Ground-state bootstrap of coupled anharmonic modes

On the whole of ℝ³, with ħ = 1, H = ½(p_x² + p_y² + p_z²) + V and
  V = x² + 0.1x⁴ + 0.5y² + y⁴ + 0.5z² + 0.25z⁴ − 0.5xyz² − 0.1xz².
Bound the ground energy E₀ on both sides.

Bounds, including derived ones, are rounded outwards (lower ones down, upper ones up). Widths and growth factors come from the printed numbers, and keep two significant digits.

The ground state is invariant under z → −z. The partial derivatives of V are
  V_x = 0.4x³ − 0.5yz² − 0.1z² + 2x
  V_y = −0.5xz² + 4y³ + y
  V_z = −xyz + z³ − 0.2xz + z
Stationarity, ⟨[H, O]⟩ = 0, gives
  O = xp_x: ⟨p_x²⟩ = 0.4⟨x⁴⟩ − 0.5⟨xyz²⟩ − 0.1⟨xz²⟩ + 2⟨x²⟩
  O = yp_y: ⟨p_y²⟩ = −0.5⟨xyz²⟩ + 4⟨y⁴⟩ + ⟨y²⟩
  O = zp_z: ⟨p_z²⟩ = −⟨xyz²⟩ + ⟨z⁴⟩ − 0.2⟨xz²⟩ + ⟨z²⟩
  O = p_x: 0.4⟨x³⟩ − 0.5⟨yz²⟩ − 0.1⟨z²⟩ + 2⟨x⟩ = 0
  O = p_y: −0.5⟨xz²⟩ + 4⟨y³⟩ + ⟨y⟩ = 0
So E₀ = ⟨ε⟩, with ε = 0.3x⁴ − 1.5xyz² + 3y⁴ + 0.75z⁴ − 0.25xz² + 2x² + y² + z².

Every state has ⟨O†O⟩ ≥ 0, and the ground state also has ⟨O†[H, O]⟩ ≥ 0, as O cannot lower its energy. For O = ∂_x + W, with a polynomial W, these are ⟨P⟩ ≥ 0 and ⟨N⟩ ≥ 0, where
  P = xV_x + W² − W_x, N = ½V_xx − 2WV_x + 0.5|∇W|², and likewise in the other variables.

From below:
  O = ∂_x + 1.4x − 0.1y + 0.1xy − 0.1z²: P₁ = 0.4x⁴ + 0.01x²y² − 0.52xyz² + 0.01z⁴ + 0.28x²y − 0.02xy² − 0.38xz² + 0.02yz² + 3.96x² − 0.28xy + 0.01y² − 0.1y − 1.4
  O = ∂_y − 0.1x + 1.5y − 0.1x²: P₂ = 0.01x⁴ − 0.5xyz² + 4y⁴ + 0.02x³ − 0.3x²y + 0.01x² − 0.3xy + 3.25y² − 1.5
  O = ∂_z + 1.2z: P₃ = −xyz² + z⁴ − 0.2xz² + 2.44z² − 1.2
  ε − 0.5P₁ − 0.5P₂ − 0.5P₃ = 0.095x⁴ − 0.005x²y² − 0.49xyz² + y⁴ + 0.245z⁴ − 0.01x³ + 0.01x²y + 0.01xy² + 0.04xz² − 0.01yz² + 0.015x² + 0.29xy − 0.63y² − 0.22z² + 0.05y + 2.05
This equals 1.81 + 0.099y²z² + vᵀGv, where the positive pivots of G's Gaussian elimination show that it is a sum of squares:
  v = (z², y², xy, x², y, x, 1), G = [0.245, −0.0495, −0.245, 0, −0.005, 0.02, −0.11; −0.0495, 1, 0, −0.15, 0, −0.009, −0.33; −0.245, 0, 0.295, 0, 0.014, 0.007, 0.14; 0, −0.15, 0, 0.095, −0.002, −0.005, −0.003; −0.005, 0, 0.014, −0.002, 0.03, 0.005, 0.025; 0.02, −0.009, 0.007, −0.005, 0.005, 0.021, 0; −0.11, −0.33, 0.14, −0.003, 0.025, 0, 0.24], pivots ≈ 0.25, 0.99, 0.048, 0.071, 0.028, 0.0042, 0.0066
Hence E₀ ≥ 1.81.

From above:
  O = ∂_x + 1.6x + 0.1y: N₄ = −1.28x⁴ − 0.08x³y + 1.6xyz² + 0.1y²z² + 0.32xz² + 0.02yz² − 5.8x² − 0.4xy + 2.285
  O = ∂_y + 0.1x + 2.6y: N₅ = 0.1x²z² − 0.8xy³ + 2.6xyz² − 20.8y⁴ − 0.2xy + 0.8y² + 3.885
  O = ∂_z + 1.6z: N₆ = 3.2xyz² − 3.2z⁴ + 0.64xz² − 0.5xy − 1.7z² − 0.1x + 1.78
  −ε − 0.36N₄ − 0.21N₅ − 0.35N₆ + 0.01V_x + 0.01V_y = 0.1608x⁴ + 0.0288x³y − 0.021x²z² + 0.168xy³ − 0.742xyz² + 1.368y⁴ − 0.036y²z² + 0.37z⁴ + 0.004x³ − 0.0942xz² + 0.04y³ − 0.0122yz² + 0.088x² + 0.361xy − 1.168y² − 0.406z² + 0.055x + 0.01y − 2.26145
This equals −2.7 + vᵀGv:
  v = (z², y², xy, x², y, x, 1), G = [0.37, −0.018, −0.371, −0.0105, −0.0061, −0.0471, −0.203; −0.018, 1.368, 0.084, −0.203, 0.02, −0.003, −0.594; −0.371, 0.084, 0.406, 0.0144, 0.003, 0.0325, 0.174; −0.0105, −0.203, 0.0144, 0.1608, −0.0325, 0.002, 0.0328; −0.0061, 0.02, 0.003, −0.0325, 0.02, 0.0065, 0.005; −0.0471, −0.003, 0.0325, 0.002, 0.0065, 0.0224, 0.0275; −0.203, −0.594, 0.174, 0.0328, 0.005, 0.0275, 0.43855], pivots ≈ 0.37, 1.4, 0.031, 0.12, 0.013, 0.0071, 0.026
Hence E₀ ≤ 2.7.

Give weight 1 to x, y and z and weight 2 to each momentum. Both conditions, for all O up to a total weight, and stationarity, for products of two such O, form a semidefinite program in the moments. Its least and greatest ⟨H⟩ bound E₀, and its duals are checked exactly. The width between the bounds is relative to the zero-point energy, E₀ − min V ≈ 2.16.

constraints | free moments | lower | upper | width | seconds
⟨V⟩ with position moments only | 21 | −0.0001 | none | — | 0.02
weight 2, without ⟨O†[H, O]⟩ ≥ 0 | 18 | 1.89 | none | — | 0.03
weight 2 (13 operators) | 28 | 1.89 | 2.64 | 0.35 | 0.05
weight 3 (32 operators) | 78 | 2.1621 | 2.185 | 0.011 | 0.3
weight 4 (71 operators) | 149 | 2.1636650 | 2.16391 | 1.1×10⁻⁴ | 4
weight 5 (140 operators) | 297 | 2.16367204 | 2.16367227 | 1.1×10⁻⁷ | 55

Trial states give E₀ ≤ 2.1654 (Hartree product) and E₀ ≤ 2.16367206 (24 oscillator states a variable). The bootstrap's upper bound passes the first at weight 4.

With constraints left out at weight 3, each bound's distance from the opposite end of the best interval, [2.16367204, 2.16367206], grows by the factor in brackets:

restriction | lower | upper
momenta appear in no product | 2.1588 (×3.1) | 2.57 (×19)
no O above weight 2 mixes variables | 2.126 (×24) | 2.216 (×2.5)
⟨O†O⟩ only without momenta | 1.13 (×660) | 2.58 (×20)
⟨O†[H, O]⟩ ≥ 0 only to weight 2, stationarity kept | 1.89 (×170) | 2.64 (×22)
⟨O†O⟩ only to weight 2 | 1.89 (×170) | 2.64 (×22)

The same constraints bound other means. The further columns are uncertified.

mean of | certified at weight 3 | a loose optimum at weight 2, without ⟨O†[H, O]⟩ ≥ 0 | Hartree product state
x | [0.0138, 0.0164] | 0.017 | 0.015
y | [−0.006, 0.008] | 0.00073 | 0.00071
x² | [0.3243, 0.3264] | 0.36 | 0.32
y² | [0.2502, 0.2602] | 0.34 | 0.26
z² | [0.3505, 0.3585] | 0.42 | 0.36
xy | [0.0076, 0.0107] | 0.017 | 0 within 10⁻⁴
y²z² | [0.088, 0.102] | 0.14 | 0.091
x²z² | [0.114, 0.125] | 0.15 | 0.12
x⁴ | [0.3090, 0.3189] | 0.13 | 0.31

The covariance of x and y is in [0.0074, 0.0108], so they are correlated. O = z + 0.03xz + 0.05xyz has zero mean, ⟨O[H, O]⟩ ≤ 0.5017 and ⟨O²⟩ ≥ 0.3517, so E₁ − E₀ ≤ 1.427 (diagonalization gives 1.397). The variance of z is at least 0.35, so the dipole sum rule makes its polarizability at least 4 × 0.35² ≥ 0.490.